The third electron miniband of a GaAs/AlGaAs superlattice with four layers in 18.5 nm

At zero in-plane momentum, an electron's envelope u(z) has H = −(d/dz) p (d/dz) + V, with p = (38.1/m) meV nm² for a relative mass m. These model layers repeat without end:

layer | material | d (nm) | V (meV) | m
1 | Al0.4Ga0.6As | 1.5 | 330 | 0.1
2 | GaAs | 8 | 0 | 0.067
3 | Al0.4Ga0.6As | 3 | 330 | 0.1
4 | GaAs | 6 | 0 | 0.067

Enclose miniband 3 for all Bloch vectors, in meV.

All bounds are rounded outwards (lower ones down, upper ones up). Widths, gaps and percentages come from the printed bounds.

A free (Neumann) cut lets u jump, so it can only lower the levels. A hard (Dirichlet) one forces u = 0, and can only raise them. Neither leaves any dependence on the Bloch vector. Cutting all four interfaces leaves boxes with levels V + p(jπ/d)², from j = 0 if free and j = 1 if hard. Here p ≈ 381.0, 568.66, 381.0, 568.66 and pπ²/d² ≈ 1671, 87.69, 417.8, 155.9. Rounded outwards, the free levels start 0, 0, 87, 155 and the hard ones 88, 156, 351, 624.

Cutting through the middles of layers 1 and 3 leaves two wells.

between layers | lowest free levels ≥ | lowest hard levels ≤
1 and 3 | 36.7, 152.0, 343.1 | 52.3, 210.9, 478.8
3 and 1 | 52.7, 219.7 | 80.4, 326.4

Sorted, these put miniband 3 in [152.0, 210.9] and miniband 4 above 219.7, which proves a gap between them.

Each level is certified by a count. A layer's solution with end values u and w gives ⟨H − E⟩ = a(u² + w²) − 2buw, where q = √(|E − V|/p), a = pq cot qd and b = pq/sin qd (hyperbolic if E < V). Adding these forms gives an exact Schur complement, a cyclic matrix in which neighbouring interfaces couple by −b (the last by +b if u is antiperiodic). So the levels below E number Σ ⌊qd/π⌋, over layers with E > V, plus that matrix's negative pivots (Wittrick–Williams).

By Floquet theory the bottom of miniband 3 is the third periodic level. At E = 169, with p and q unrounded in the later columns:

layer | E − V | q | qd | a | b
1 | −161 | 0.6501 | 0.975 | 329.819 | 217.807
2 | 169 | 0.5452 | 4.361 | 113.571 | −330.153
3 | −161 | 0.6501 | 1.950 | 257.902 | 71.918
4 | 169 | 0.5452 | 3.271 | 2383.733 | −2403.807

From the interface before layer 1, the diagonal is 2713.552, 443.390, 371.473, 2641.635 and the corner entry 2403.807. These rounded entries have pivots 2714, 426, 116, 0.26, of the same signs as the exact ones, so the count is 2 + 0 = 2 and the bottom is above 169.

The top of miniband 3 is the third antiperiodic level. At E = 180.4:

layer | E − V | q | qd | a | b
1 | −149.6 | 0.6266 | 0.940 | 324.74 | 220.13
2 | 180.4 | 0.5632 | 4.506 | 67.09 | −327.24
3 | −149.6 | 0.6266 | 1.880 | 250.13 | 74.61
4 | 180.4 | 0.5632 | 3.379 | 1321.14 | −1359.41

From the interface before layer 1, the diagonal is 1645.88, 391.83, 317.22, 1571.27 and the corner entry −1359.41. These rounded entries have pivots 1646, 362, 21.7, −12.1, of the same signs as the exact ones, so the count is 2 + 1 = 3 and the top is below 180.4.

Bisecting on the same count gives the levels for each choice of cut:

cut at | bottom ≥ | top ≤ | excess over the last row's width | time
every interface | 87 | 351 | 2230% | –
every barrier | 152.0 | 210.9 | 420% | 0.2 s
middle of layer 1 only | 158.1 | 199.7 | 267% | 29 ms on average
middle of layer 2 only | 71 | 181 | 871% | –
middle of layer 3 only | 166.8 | 183.4 | 47% | –
middle of layer 4 only | 70 | 253 | 1515% | –
no cut | 169.00 | 180.33 | – | 27 ms

The free cut in layer 1 loses about 11 at the bottom. Adding γu² just after it and subtracting γu² just before it changes nothing in the uncut crystal, but makes the bound 165.52 at γ = 82, 168.98 at γ = 160 and 130.40 at γ = 330 meV nm. These γ are chosen from the uncut crystal's edge state, as about half, once and twice its p(du/dz)/u ≈ 165 there.

With no cut, the bottom is also at most 169.01 and the top at least 180.32, so the width lies in [11.31, 11.33]. Miniband 2 ends in [69.91, 69.92], so the gap below lies in [99.08, 99.10]. Miniband 4 starts in [256.12, 256.13], so the gap above lies in [75.79, 75.81].